Bound states of a waveguide junction with three leads

· · · A · · · ·
· · B C D · E →
· · · F G H I ·
← J K L · M · ·
· N · O · P Q ·
· · · · · · ↓ ·

A to Q are unit squares. Each arrow continues its row or column to infinity. With hard walls, bound the eigenvalues λₙ of −∇² below the continuum.

Bounds are rounded outwards (lower ones down, upper ones up). Gaps and binding energies come from the printed numbers.

The leads are 1 wide, so the continuum's edge is π² = 9.869604. Hersch's method gives each shared border its own number p, and adds p∫ψ² over that border to the energy on one side and −p∫ψ² on the other, which changes nothing in total. Each piece then separates into intervals with these Robin coefficients at their ends (∞ at walls), and λ₁ is at least the lowest piece's level. The table gives each interval's two coefficients and its ground state, with rounded constants and coordinates measured within the piece, and adds up the exact levels, each rounded down.

piece | x ends: ground state | y ends: ground state | level ≥
A | (∞, ∞): sin(πx) | (−2.5, ∞): sinh(2.46(1−y)) | 9.86 − 6.08 = 3.78
B | (∞, −2.5): sinh(2.46x) | (∞, ∞): sin(πy) | −6.08 + 9.86 = 3.78
C | (2.5, 0.3): sin(1.31x + 0.48) | (0.3, 2.5): sin(1.31(1−y) + 0.48) | 1.72 + 1.72 = 3.44
D | (−0.3, ∞): sin(1.35(1−x)) | (−0.3, ∞): sin(1.35(1−y)) | 1.82 + 1.82 = 3.64
E | (∞, 2.51): sin(2.38x) | (−1.6, ∞): sinh(1.43(1−y)) | 5.67 − 2.04 = 3.63
F | (∞, 0.3): sin(1.74x) | (1.5, −0.3): sin(0.728y + 0.45) | 3.03 + 0.53 = 3.56
G | (−0.3, 1.4): sin(0.702(1−x) + 0.46) | (∞, 0.3): sin(1.74y) | 0.49 + 3.03 = 3.52
H | (−1.4, 1.4): exp(−1.4x) | (2.5, ∞): sin(2.38(1−y)) | −1.96 + 5.66 = 3.70
I | (−1.4, ∞): sinh(1.14(1−x)) | (∞, 1.6): sin(2.20y) | −1.31 + 4.83 = 3.52
J | (2.51, −1.5): sinh(1.46x + 0.66) | (2.5, ∞): sin(2.38(1−y)) | −2.13 + 5.66 = 3.53
K | (1.5, −2.5): cosh(2.51x + 0.69) | (∞, ∞): sin(πy) | −6.30 + 9.86 = 3.56
L | (2.5, ∞): sin(2.38(1−x)) | (2.5, −1.5): sinh(1.46y + 0.67) | 5.66 − 2.13 = 3.53
M | (∞, ∞): sin(πx) | (1.4, −2.5): cosh(2.51y + 0.63) | 9.86 − 6.30 = 3.56
N | (∞, ∞): sin(πx) | (∞, −2.5): sinh(2.46y) | 9.86 − 6.08 = 3.78
O | (∞, ∞): sin(πx) | (∞, −2.5): sinh(2.46y) | 9.86 − 6.08 = 3.78
P | (∞, 1.6): sin(2.20x) | (∞, −1.4): sinh(1.14y) | 4.83 − 1.31 = 3.52
Q | (−1.6, ∞): sinh(1.43(1−x)) | (2.51, ∞): sin(2.38(1−y)) | −2.04 + 5.67 = 3.63

The leads at E, J and Q, with p = −2.51, have π² − 2.51² ≥ 3.56. So λ₁ ≥ 3.44.

Cutting off a lead 1.5 widths down with a Robin wall of coefficient κ leaves a tail that costs at least its threshold minus κ². So λₙ is at least the smaller of that and the cut region's n-th level, which finite elements bound by Lehmann–Goerisch. The same functions, with tails that decay at the rate κ, give upper bounds. Binding is the edge minus the upper bound.

n | κ | lower | upper | binding/edge | gap/binding
1 | 2.421 | 4.00464 | 4.00468 | 59.4% | 0.00068%
2 | 1.598 | 7.31322 | 7.31339 | 25.9% | 0.0067%
3 | 1.488 | 7.65244 | 7.65263 | 22.5% | 0.0086%
4 | 1.297 | 8.18643 | 8.18670 | 17.1% | 0.016%
5 | 1.15 | 8.54624 | 8.54665 | 13.4% | 0.031%
6 | 1.123 | 8.60676 | 8.60722 | 12.8% | 0.036%
7 | 0.594 | 9.51633 | 9.51661 | 3.58% | 0.079%

Neumann cuts at the arrows' tails leave level 8 at or above 11.01, so exactly seven levels lie below the edge. The maps give the trial probabilities in percent (uncertified), with the sign of ψ, or ± where both signs matter.

n = 1, with under 1% in the leads:
 ·  ·  1  ·  ·  ·
 ·  1 31 19  · <1
 ·  · 24 22  1 <1
<1 <1  1  · <1  ·
<1  · <1  · <1 <1

n = 2, with 1% in the leads:
  ·   ·  −1   ·   ·   ·
  ·  −2 −11  ±1   ·  +5
  ·   ·  ±1 +12 +40 +15
 <1  <1  <1   · +10   ·
 <1   ·  <1   ·  +1  <1

n = 3, with 3% in the leads:
  ·   ·  −1   ·   ·   ·
  ·  −1  −5  −1   ·  <1
  ·   ·  +9  ±1  −1  −1
+17 +16 +37   ·  <1   ·
 +3   ·  +4   ·  <1  <1

n = 4, with 10% in the leads:
  ·   ·  +2   ·   ·   ·
  ·  +2  +9  <1   ·  +2
  ·   ·  −6  −3  +1  +2
+41  ±4  −7   ·  +1   ·
 +9   ·  −1   ·  <1  <1

n = 5, with 10% in the leads:
  ·   ·  +1   ·   ·   ·
  ·  +2  +6  −2   ·  +1
  ·   ·  ±1  −7  ±1  +1
 −3  ±1  +7   ·  +6   ·
 −1   ·  +1   · +24 +25

n = 6, with 10% in the leads:
  ·   ·  +2   ·   ·   ·
  ·  +2  +8  −2   · +15
  ·   ·  ±1  −8  ±2 +14
 −3  +1  +7   ·  −2   ·
 −1   ·  +1   · −10 −11

n = 7, with 27% in the leads (rounding makes the sum 99%):
  ·   ·  −2   ·   ·   ·
  ·  −2  −6  +1   · +23
  ·   ·  +2  ±3 −15  +4
 <1  −1  −2   ·  −6   ·
 <1   ·  −1   ·  +1  +3